Certified bond orders and spin correlations of an acyclic C₁₀H₁₂ non-Kekulé diradical in the Hubbard model

The molecule is C₁₀H₁₂, with the SMILES [CH2]C(=C)C=CC=CC([CH2])=C. Its 10 carbons, numbered in that order, have one π orbital each, and the nine bonds are 1–2–3, 4–5–6–7–8–9, 2–4 and 8–10. The Hamiltonian is H = −t Σ hᵢⱼ + U Σ nᵢ↑nᵢ↓, where hᵢⱼ = Σσ (c†ᵢσ cⱼσ + h.c.) hops along a bond. Here t = 1 and U = 2, so energies are in units of t.

Consider the lowest state of this finite lattice model with 10 π electrons and total spin S = Sᶻ = 0, or the equal mixture if there are several. We bound its expectation values of 10 local operators X, such as h₄₅, n₁↑n₁↓ and S₄·S₅. A bond's order is ⟨hᵢⱼ⟩/2.

Bounds are rounded outwards (lower ones down, upper ones up). Ratios and percentages come from the printed numbers.

The Hückel levels are ±2, ±1.802, ±1.247, ±0.445 and 0 (twice), so 10 free electrons leave an open shell, with two in the two orbitals at 0. A Lanczos vector of spin 0 over 63,504 determinants shows that the lowest singlet has ⟨H⟩ ≤ −7.3025, against −6.7919 for the best determinant found, a correlation energy of 0.5106. So that singlet's ⟨X⟩ lies between the least and greatest values over all moments that obey its ceiling on ⟨H⟩, make ⟨A†B⟩ a positive semidefinite matrix, and have ⟨A†Z⟩ = 0 for Z = Σnᵢ − 10 and the total Sᶻ and S⁺. They are also invariant under spin rotations, particle–hole conjugation and the eight permutations of the atoms that preserve H. A and B run over 1, cᵢσ, nᵢ, nᵢ↑nᵢ↓, cᵢ↑cᵢ↓ and the spins Sᵢ and the families below, together with adjoints, spin-rotated images and i ↔ j.

level | added | moments | ⟨H⟩ ≥ | room under the ceiling | room/correlation energy | seconds for all X
1 | nᵢ↓cᵢ↑ on the 10 atoms | 105 | −7.8889 | 0.5864 | 115% | 2.4
2 | Sᶻᵢcⱼ↑ + S⁻ᵢcⱼ↓ on the 9 bonds; Sᶻᵢcₖ↑ + S⁻ᵢcₖ↓ on the 10 pairs i, k two bonds apart | 279 | −7.3859 | 0.0834 | 16% | 4.9
3 | c†ⱼ↓cᵢ↑cᵢ↓ on the 9 bonds; nᵢcⱼ↑ on the 9 bonds; c†ᵢσ cⱼσ′ and cᵢσ cⱼσ′ on the 9 bonds; the spin-½ parts of c†cc, one factor per atom, on the 10 connected triples | 1215 | −7.3309 | 0.0284 | 5.6% | 85
4 | stationarity conditions, ⟨[H, A†B]⟩ = 0, true of any eigenstate, for A and B of the form cᵢ↑ or nᵢ↓cᵢ↑ | 1215 | −7.3298 | 0.0273 | 5.3% | 81

Each end of each interval on ⟨X⟩ has its own verified certificate.

X | level 1 | level 2 | level 3 | level 4 | symmetry-averaged trial state
h₁₂ | [0.78, 1.40] | [1.01, 1.28] | [1.091, 1.239] | [1.140, 1.200] | 1.181
h₂₄ | [0.17, 1.47] | [0.59, 1.13] | [0.678, 0.989] | [0.762, 0.889] | 0.810
h₄₅ | [0.51, 1.88] | [1.13, 1.66] | [1.272, 1.583] | [1.342, 1.521] | 1.462
h₅₆ | [−0.02, 1.82] | [0.60, 1.34] | [0.743, 1.191] | [0.865, 1.082] | 0.952
h₄₅ − h₂₄ | [−0.73, 1.53] | [0.10, 1.00] | [0.330, 0.863] | [0.462, 0.746] | 0.652
n₁↑n₁↓ | [0.023, 0.159] | [0.070, 0.133] | [0.0842, 0.1205] | [0.0964, 0.1078] | 0.1037
n₂↑n₂↓ | [0.08, 0.33] | [0.146, 0.224] | [0.1629, 0.2085] | [0.1825, 0.1911] | 0.1865
S₁·S₃ | [−0.72, 0.72] | [0.003, 0.185] | [0.110, 0.172] | [0.113, 0.162] | 0.156
S₂·S₄ | [−0.64, 0.64] | [−0.24, −0.02] | [−0.173, −0.063] | [−0.152, −0.076] | −0.104
S₄·S₅ | [−0.68, 0.68] | [−0.46, −0.21] | [−0.411, −0.275] | [−0.376, −0.304] | −0.349

Level 2 proves that bond 4–5 has a higher order than 2–4 and that the spins on atoms 1 and 3 are ferromagnetically correlated. Subtracting level 4's intervals of h₄₅ and h₂₄ would give [0.453, 0.759], 1.08 times as wide as bounding the difference itself. Stationarity narrows the intervals by 21% for S₁·S₃ up to 81% for n₂↑n₂↓.

A worse trial state raises the ceiling. At level 3 the interval for h₂₄ then grows like this:

ceiling raised by | room | interval | width/√room
0 | 0.0284 | [0.678, 0.989] | 1.8
0.03 | 0.0584 | [0.610, 1.054] | 1.8
0.08 | 0.1084 | [0.528, 1.132] | 1.8
0.4 | 0.4284 | [0.226, 1.404] | 1.8

From the first row to the third, the width goes as the room to the power 0.50, near the ½ expected if the least energy at fixed ⟨X⟩ is quadratic in ⟨X⟩.